Ground-state phase diagram of the lattice gas on the compressed body-centred tetragonal lattice

The infinite compressed body-centred tetragonal lattice consists of the integer points (x, y, z) with all three coordinates even or all odd, with metric R² = 2x² + 2y² + z². Each site has an occupation n = 0 or 1, and H = Σ V nᵢnⱼ + Σ W nᵢnⱼnₖ − Σ μ nᵢ, counting each pair once, with couplings labelled by symmetry class. W acts on every image of the triangle (0,0,0), (2,0,0), (1,1,1) (8 per site).

class | R² | example | pairs per site
1 | 4 | (0,0,0) to (0,0,2) | 1
2 | 5 | (0,0,0) to (1,1,1) | 4

Bound the ground-state energy per site, E₀, for all real V₁, V₂, W and μ.

With spatial averages θ = ⟨n⟩, P = ⟨nᵢnⱼ⟩ and T = ⟨nᵢnⱼnₖ⟩, the energy per site is E = −μθ + V₁P₁ + 4V₂P₂ + 8WT. An inequality that holds in every state of a small cluster can be averaged over all the cluster's symmetry images. That makes it a linear constraint on these moments in any configuration, periodic or not. Below, a, b, c, … are the values on a cluster's sites, in order, and brackets give the classes of their pairs.

On the pair a (0,0,0), b (0,0,2) [in class 1], L₁ = ⟨b(1−a)⟩ = θ − P₁ ≥ 0.
On (0,0,0), (1,1,1) [in class 2], L₂ = ⟨(1−a)(1−b)⟩ = 1 − 2θ + P₂ ≥ 0.
On the sites of L₁, L₃ = ⟨(1−a)(1−b)⟩ = 1 − 2θ + P₁ ≥ 0.
On the triangle a (0,0,0), b (2,0,0), c (1,1,1) [ac, bc in class 2; abc in T], ⟨ac(1−b) + bc(1−a)⟩ = 2P₂ − 2T, so L₄ = P₂ − T ≥ 0.
On the sites of L₄, L₅ = ⟨c(1−a)(1−b)⟩ = θ − 2P₂ + T ≥ 0.
On (0,0,0), (1,1,1), (0,0,2) [ac in class 1; ab, bc in 2], the integer N = a−b+c has ⟨N⟩ = θ and ⟨N²⟩ = 3θ + 2P₁ − 4P₂, so N(N−1) ≥ 0 gives L₆ = θ + P₁ − 2P₂ ≥ 0.
On the sites of L₆, (a+b+c−1)(a+b+c−2) ≥ 0 gives L₇ = 1 − 3θ + P₁ + 2P₂ ≥ 0.
On the tetrahedron a (0,0,0), b (2,0,0), c (1,−1,1), d (1,1,1), add these lines, whose means follow the arrows:
  −(a + b + c + d) → −4θ
  abc + abd + acd + bcd → 4T
Over 2⁴ states the least sum is −2, so L₈ = 1 − 2θ + 2T ≥ 0.
On the tetrahedron a (1,1,−1), b (0,0,0), c (2,0,0), d (1,1,1), add:
  −2(b + c) − 3(a + d) → −10θ
  2ad → 2P₁
  ab + ac + bd + cd → 4P₂
  abc + bcd → 2T
Over 2⁴ states the least sum is −4, so L₉ = 2 − 5θ + P₁ + 2P₂ + T ≥ 0.

These, with the obvious P₁ ≥ 0 and T ≥ 0, enclose a polytope with 10 vertices. As E is linear, its least value at a vertex bounds E₀ from below.

vertex | k with Lₖ = 0 | θ | P₁ | P₂ | T | E
I | 1, 2, 3, 4, 5, 6 | 1 | 1 | 1 | 1 | V₁ + 4V₂ + 8W − μ
II | 1, 4, 5, 6 | 0 | 0 | 0 | 0 | 0
III | 1, 5, 8 | 1/2 | 1/2 | 1/4 | 0 | (V₁ + 2V₂ − μ)/2
IV | 1, 2, 4, 7, 8, 9 | 1/2 | 1/2 | 0 | 0 | (V₁ − μ)/2
V | 2, 3, 4, 7, 9 | 2/3 | 1/3 | 1/3 | 1/3 | (V₁ + 4V₂ + 8W − 2μ)/3
VI | 4, 7 | 1/3 | 0 | 0 | 0 | −μ/3
VII | 1, 2, 5, 8 | 3/4 | 3/4 | 1/2 | 1/4 | (3V₁ + 8V₂ + 8W − 3μ)/4
VIII | 2, 3, 5, 8, 9 | 3/4 | 1/2 | 1/2 | 1/4 | (2V₁ + 8V₂ + 8W − 3μ)/4
IX | 3, 4, 6, 7 | 1/2 | 0 | 1/4 | 1/4 | (2V₂ + 4W − μ)/2
X | 3, 5, 6, 7, 8, 9 | 1/2 | 0 | 1/4 | 0 | (2V₂ − μ)/2

Periodic structures realize these:
I: the full lattice.
II: the empty lattice.
III: particles only where x − y ≡ 0 mod 4 (2-site cell, space group Cmmm).
IV: particles only where x ≡ 0 mod 2 (2-site cell, space group P4/mmm).
V: vacancies only where z ≡ 0 mod 3 (3-site cell, space group I4/mmm).
VI: particles only where z ≡ 0 mod 3 (3-site cell, space group I4/mmm).
VII: vacancies only at (0,0,0), with periods (0,0,2), (2,2,0), (2,−2,0) (4-site cell, space group P4/mmm).
VIII: vacancies only where x + y + z ≡ 0 mod 4 (4-site cell, space group I4/mmm).
IX: particles only where z ≡ 0, 1 mod 4 (4-site cell, space group P4/nmm).
X: particles only where x + y + z ≡ 0, 1 mod 4 (4-site cell, space group I4₁/amd).

As all 10 are realized, the bound is always exact. A realized vertex is a ground state wherever no adjacent vertex (in brackets) is lower, for example:
VIII: 2V₁ + 8V₂ + 24W ≥ μ (I), μ ≥ 8V₂ + 8W (IV), 8W + μ ≥ 2V₁ + 8V₂ (V), V₁ ≥ 0 (VII), μ ≥ 2V₁ + 4V₂ + 8W (X).
IX: 2V₁ + 6V₂ + 12W ≥ μ (I), μ ≥ 2V₂ + 4W (II), 2V₁ + 2V₂ + 4W ≥ μ (V), μ ≥ 6V₂ + 12W (VI), W ≤ 0 (X).
X: 2V₁ + 6V₂ + 16W ≥ μ (I), μ ≥ 2V₂ (II), V₁ ≥ 0 (III), V₁ ≥ 2V₂ (IV), 2V₁ + 2V₂ + 16W ≥ μ (V), μ ≥ 6V₂ (VI), 2V₁ + 4V₂ + 8W ≥ μ (VIII), W ≥ 0 (IX).

The last table starts from the box in which each moment has its own range, and admits the Lₖ by cluster size. It counts the region's vertices and those that a structure realizes. The searches whose results were kept took 0.06 s, with candidate clusters and inequalities already listed.

inequalities | vertices | realized | relative volume
none | 16 | 2 | 134
up to 2 sites | 12 | 3 | 27.8
up to 3 sites | 9 | 7 | 1.08
up to 4 sites | 10 | 10 | 1.00